Choosing moments to bound the energy of the dication of 1,2-dimethylenebenzocyclobutene in the Hubbard model

The neutral parent is C₁₀H₈, with the SMILES C=C1C(=C)c2ccccc21. Its 10 carbons, numbered in that order, have one π orbital each, and the 11 bonds are 1–2–3–4, 5–6–7–8–9–10, 2–10, 3–5 and 5–10. The Hamiltonian is H = −t Σ hᵢⱼ + U Σ nᵢ↑nᵢ↓, where hᵢⱼ = Σσ (c†ᵢσ cⱼσ + h.c.) hops along a bond. Here t = 1 and U = 1.5, so energies are in units of t.

E₀ is the lowest energy of this finite lattice model with eight π electrons. Which of 10 families of constraints raise a lower bound on it most?

Bounds are rounded outwards (lower ones down, upper ones up), and in the table of candidates, shares between 1.5% and 2% are rounded down. Unless stated otherwise, gaps and percentages come from the printed numbers.

The Hückel levels are ±2.481, ±1.618, ±1.170, ±0.689 and ±0.618, so eight free electrons close a shell below a gap of 0.071, at a total of −11.92. With the interaction, the best determinant found, with Sᶻ = 1, gives E₀ ≤ −9.6355, and a Lanczos vector of spin 1 over 44,100 determinants gives E₀ ≤ −9.8987. Their difference, 0.2632, serves as the correlation energy.

A ground state makes the matrix ⟨A†B⟩ positive semidefinite for A, B in any list of operators, and has ⟨A†(Σnᵢ − 8)⟩ = 0, so the least ⟨H⟩ under these conditions is a lower bound. The first list has 1, cᵢσ, nᵢ, nᵢ↑nᵢ↓, cᵢ↑cᵢ↓, the spins Sᵢ and their adjoints. Averaging over spin rotations and the symmetry (1↔4, 2↔3, 5↔10, 6↔9, 7↔8) leaves 180 unknown moments, and the bound is −11.9165, which up to rounding is no better than dropping the interaction. No state has the optimal moments found. They make atom 5 empty, single and double with probabilities p₀ = 0.000, p₁ = 1.000 and p₂ = 0.000, for which Cauchy–Schwarz limits √(⟨h₃₅⟩² + ⟨h₅₆⟩² + ⟨h₅,₁₀⟩²) to √(8p₁)(√p₀ + √p₂) = 0.00, yet they have √(0.690² + 1.279² + 1.093²) = 1.82.

At atom 2 the equations of motion are
  [c₂↑, H] = −c₁↑ − c₃↑ − c₁₀↑ + 1.5n₂↓c₂↑,
  [n₂↓c₂↑, H] = 1.5n₂↓c₂↑ − (n₂↓c₁↑ − S⁻₂c₁↓ + c†₁↓c₂↑c₂↓) − (n₂↓c₃↑ − S⁻₂c₃↓ + c†₃↓c₂↑c₂↓) − (n₂↓c₁₀↑ − S⁻₂c₁₀↓ + c†₁₀↓c₂↑c₂↓).
They suggest some of these 10 candidates, each taken together with adjoints, spin-rotated images and i ↔ j:
- Hubbard operators: nᵢ↓cᵢ↑ on the 10 atoms
- bond hops: c†ᵢσ cⱼσ′ on the 11 bonds
- spin-dressed electrons: Sᶻᵢcⱼ↑ + S⁻ᵢcⱼ↓ on the 11 bonds
- charge-dressed electrons: nᵢcⱼ↑ on the 11 bonds
- pair-dressed holes: c†ⱼ↓cᵢ↑cᵢ↓ on the 11 bonds
- assisted hops: Σσ (nᵢ,−σ − ½)c†ᵢσ cⱼσ on the 11 bonds
- spin-dressed Hubbard operators: Sᶻᵢ(nⱼ↓ − ½)cⱼ↑ + S⁻ᵢ(nⱼ↑ − ½)cⱼ↓ on the 11 bonds
- distant spin dressings: Sᶻᵢcₖ↑ + S⁻ᵢcₖ↓ on the 14 pairs i, k two bonds apart
- distant pairs: cᵢσ cₖσ′ on the 14 pairs i, k two bonds apart
- three-site density matrices: ρ ⪰ 0 on the 16 connected triples

Each round tries every candidate left. The table gives the share of the remaining gap that it closes, and the best is kept. A row ends when its family is kept. We stop after six rounds. Figures for sets whose bounds aren't printed use unrounded values.

candidate | round 1 | round 2 | round 3 | round 4 | round 5 | round 6
Hubbard operators | 72%
bond hops | 50% | 4% | 0.2% | 1.5% | 2% | 1%
spin-dressed electrons | 0% | 59%
charge-dressed electrons | 19% | 25% | 8% | 8% | 6% | 9%
pair-dressed holes | 35% | 5% | 5% | 6% | 3% | 12%
assisted hops | 27% | 6% | 0.2% | 0.1% | 1% | <0.1%
spin-dressed Hubbard operators | 0% | 10% | 13% | 18%
distant spin dressings | 0% | 19% | 17%
distant pairs | 0% | 0% | <0.1% | 0% | 0% | 0%
three-site density matrices | 58% | 27% | 9% | 7% | 14%

round | added | moments | largest block | seconds for the kept set | E₀ ≥ | gap/correlation energy
1 | Hubbard operators | 250 | 10 | 0.1 | −10.4571 | 212%
2 | spin-dressed electrons | 532 | 21 | 0.8 | −10.1270 | 87%
3 | distant spin dressings | 1140 | 35 | 3.7 | −10.0889 | 72%
4 | spin-dressed Hubbard operators | 1771 | 46 | 8.9 | −10.0551 | 59%
5 | three-site density matrices | 2107 | 46 | 17 | −10.0325 | 51%
6 | pair-dressed holes | 2793 | 57 | 22 | −10.0168 | 45%

The spin-dressed electrons work together with the Hubbard operators: they raise the bound by under 0.001 in round 1, but by 0.3301 in round 2. Once the Hubbard operators are in, the gain from three-site density matrices falls from 1.173 to 0.152. Leaving one family out of the final set multiplies its gap by 2.1 (Hubbard operators), 2.2 (spin-dressed electrons), 1.37 (distant spin dressings), 1.17 (spin-dressed Hubbard operators), 1.29 (three-site density matrices) and 1.13 (pair-dressed holes).

Here are some uncertified moments of the optima found, beside the symmetry-averaged trial state's. Spin correlations are left out where the energy needn't fix them yet.

moment | round 1 | round 2 | round 6 | trial state
⟨n₁⟩ | 0.725 | 0.719 | 0.711 | 0.710
⟨n₂⟩ | 0.808 | 0.802 | 0.797 | 0.791
⟨n₅⟩ | 0.816 | 0.820 | 0.823 | 0.808
⟨n₆⟩ | 0.828 | 0.829 | 0.838 | 0.863
⟨n₇⟩ | 0.823 | 0.830 | 0.831 | 0.828
⟨n₁↑n₁↓⟩ | 0.024 | 0.040 | 0.040 | 0.044
⟨n₂↑n₂↓⟩ | 0.095 | 0.119 | 0.124 | 0.123
⟨n₅↑n₅↓⟩ | 0.082 | 0.107 | 0.117 | 0.122
⟨n₆↑n₆↓⟩ | 0.083 | 0.104 | 0.117 | 0.139
⟨n₇↑n₇↓⟩ | 0.083 | 0.105 | 0.115 | 0.123
⟨h₁₂⟩ | 1.305 | 1.232 | 1.216 | 1.207
⟨h₂₃⟩ | 0.737 | 0.799 | 0.802 | 0.756
⟨h₂,₁₀⟩ | 0.826 | 0.882 | 0.879 | 0.894
⟨h₅₆⟩ | 1.113 | 1.118 | 1.136 | 1.153
⟨h₅,₁₀⟩ | 0.813 | 0.764 | 0.765 | 0.699
⟨S₁·S₂⟩ | – | −0.169 | −0.167 | −0.163
⟨S₂·S₃⟩ | – | −0.093 | −0.073 | −0.062
⟨S₂·S₁₀⟩ | – | −0.103 | −0.089 | −0.087
⟨S₅·S₆⟩ | – | −0.191 | −0.168 | −0.159

The mean occupations per one-electron orbital, each rounded on its own, are:

level | round 1 | round 2 | round 6 | trial state
−2.481 | 1.981 | 1.986 | 1.981 | 1.980
−1.618 | 1.933 | 1.965 | 1.968 | 1.968
−1.170 | 1.808 | 1.920 | 1.936 | 1.962
−0.689 | 1.141 | 1.127 | 1.162 | 0.987
−0.618 | 1.076 | 0.886 | 0.841 | 0.986
0.618 | 0.019 | 0.035 | 0.034 | 0.035
0.689 | 0.023 | 0.028 | 0.024 | 0.027
1.170 | 0.012 | 0.021 | 0.021 | 0.023
1.618 | 0.004 | 0.019 | 0.019 | 0.020
2.481 | 0.001 | 0.012 | 0.014 | 0.013

With the multipliers checked in interval arithmetic, the families kept give −10.0168 ≤ E₀ ≤ −9.8987. For other values of U, here is the bracket with the first list and Hubbard operators, and the share of it that one more family closes.

U | 1 | 2 | 4 | 8 | 16
E₀ ≤ | −10.481 | −9.379 | −7.838 | −6.321 | −5.290
E₀ ≥ | −10.854 | −10.118 | −9.169 | −8.231 | −7.541
bond hops | 3% | 5% | 6% | 3% | 1%
spin-dressed electrons | 59% | 59% | 58% | 58% | 57%
charge-dressed electrons | 26% | 24% | 24% | 28% | 34%
pair-dressed holes | 7% | 5% | 6% | 5% | 2%
assisted hops | 5% | 7% | 15% | 29% | 48%
spin-dressed Hubbard operators | 9% | 11% | 16% | 24% | 35%
distant spin dressings | 24% | 16% | 19% | 24% | 22%
distant pairs | 0% | 0% | 0% | 0% | 0%
three-site density matrices | 24% | 30% | 36% | 46% | 58%